Stark shift of isonicotinic acid at 10 kV/cm

Treat isonicotinic acid (SMILES O=C(O)c1ccncc1), with the dihedrals O(terminal)–C–C–C near 0° and O–C–O–H near 0°, as a rigid rotor with principal axes a, b and c, ignoring nuclear spin and any torsion or inversion (whose tunnelling can average away a component of a real dipole). Its calculated dipole (B3LYP/def2-SVPD) is 1.08 D along the a axis and 1.44 D along the b axis. With no angular momentum about the field, a state is a function of the field's direction n = (x, y, z) in the frame (a, b, c). In GHz, with its rounded rotational constants, a coupling of 0.5034 per D·kV/cm and L = −i n×∇ on the unit sphere,

H = 4.03 L_x² + 1.21 L_y² + 0.932 L_z² − 5.44x − 7.25y.

Bound its lowest eigenvalue E, and how well 10 kV/cm orients the dipole. All claims are about this model, not about experiment.

Bounds, including derived ones and any figure marked "at least", are rounded outwards (lower ones down, upper ones up), and the field term's minimum is rounded down. Gaps and percentages come from the printed bounds.

The field term alone gives E ≥ −9.06401. To use the kinetic energy, take Barta's bound E ≥ min Hψ/ψ with ψ = exp(k·n). The linear part of this local energy is (2.142k_x − 5.44)x + (4.962k_y − 7.25)y, when k_z = 0, and the rest is −4.03(n×k)_x² − 1.21(n×k)_y² − 0.932(n×k)_z². Cancelling the linear part, with k ≈ (2.54, 1.46, 0), proves E ≥ −16.5, worse than before. The better choice k = (0.9, 0.77, 0) has

Hψ/ψ ≈ −3.5122x − 3.4293y − 0.5526x² + 1.2918xy − 0.7549y² − 3.3695z².

Add 3.37(x² + y² + z² − 1), which is zero, and complete the squares:

2.817(x + 0.2292y − 0.6233)² + 2.467(y − 0.5318)² + 0.000513z² − 5.1624.

Done in exact fractions, this gives E ≥ −5.163.

From above, k = (1.24, 1, 0) has |⟨n⟩| = coth 2|k| − 1/(2|k|) = 0.689547, with |k| = 1.59298, and energy (0.689547/1.59298)(1.071·1.24² + 2.481·1² − 5.44·1.24 − 7.25·1). Hence E ≤ −4.271.

For a convergent ladder, keep the spherical harmonics up to J, and within the rest replace the field term by its minimum, about −9.06401. That lowers H and leaves only shell J + 1 coupled; higher shells lie above 0.932(J + 2)(J + 3) − 9.06401. At J = 0 the coupled levels solve E = −5.44²/[3(−6.922 − E)] − 7.25²/[3(−4.102 − E)], the rest of shell 1 lies at −3.824, and the bound is the least of all these.

J | lower | Ritz (upper) | gap/|E| | time
0 | −8.9 | 0 | 206% | 3 ms
1 | −5.5 | −3.7 | 42% | 4 ms
2 | −4.355 | −4.275 | 1.9% | 6 ms
3 | −4.3200 | −4.3179 | 0.049% | 7 ms
4 | −4.319354 | −4.319322 | 0.00074% | 7 ms
5 | −4.3193463 | −4.3193459 | 9.3×10⁻⁶% | 9 ms

So the exponentials miss E by 20% from below and 1.1% from above, and the ladder passes them at J = 2 and J = 2. Second-order perturbation theory, −(5.44²/2.142 + 7.25²/4.962)/3 = −8.14, is too low by at least 3.8. Harmonic libration about the field, with quanta 4.110 and 7.392, gives half their sum less 9.06401, or −3.313, too high by at least 1.0. Taken alone, the dipole along a gives [−2.5921, −2.5920] and the dipole along b gives [−2.6406, −2.6405]; their sum is too low by at least 0.91.

E is concave in the field, and its slope against the relative field is −√(5.44² + 7.25²)⟨cos⟩, for the angle between dipole and field. At 9.9 and 10.1 kV/cm it is at least −4.25814 and −4.38071, against at most −4.31934 midway. So (−4.25814 + 4.31934)/0.01 ≤ √(5.44² + 7.25²)⟨cos⟩ ≤ (−4.31934 + 4.38071)/0.01, and for isonicotinic acid ⟨cos⟩ lies in [0.6751, 0.6771]. The last Ritz state has ⟨n⟩ = (0.533, 0.445, 0), uncertified, for a dipole along (0.6, 0.8, 0). The next eigenvalue of this H, 2.142 above E without a field, lies in [0.2724895, 0.2724988] by the last row's matrices, which is 4.59183 to 4.59185 above it.

Gaps and ratios use the printed bounds unless stated. Intermediate decimals and uncertified values are each rounded from full precision. The comparisons with E use the table's best bounds, which are tighter than the worked exponentials'.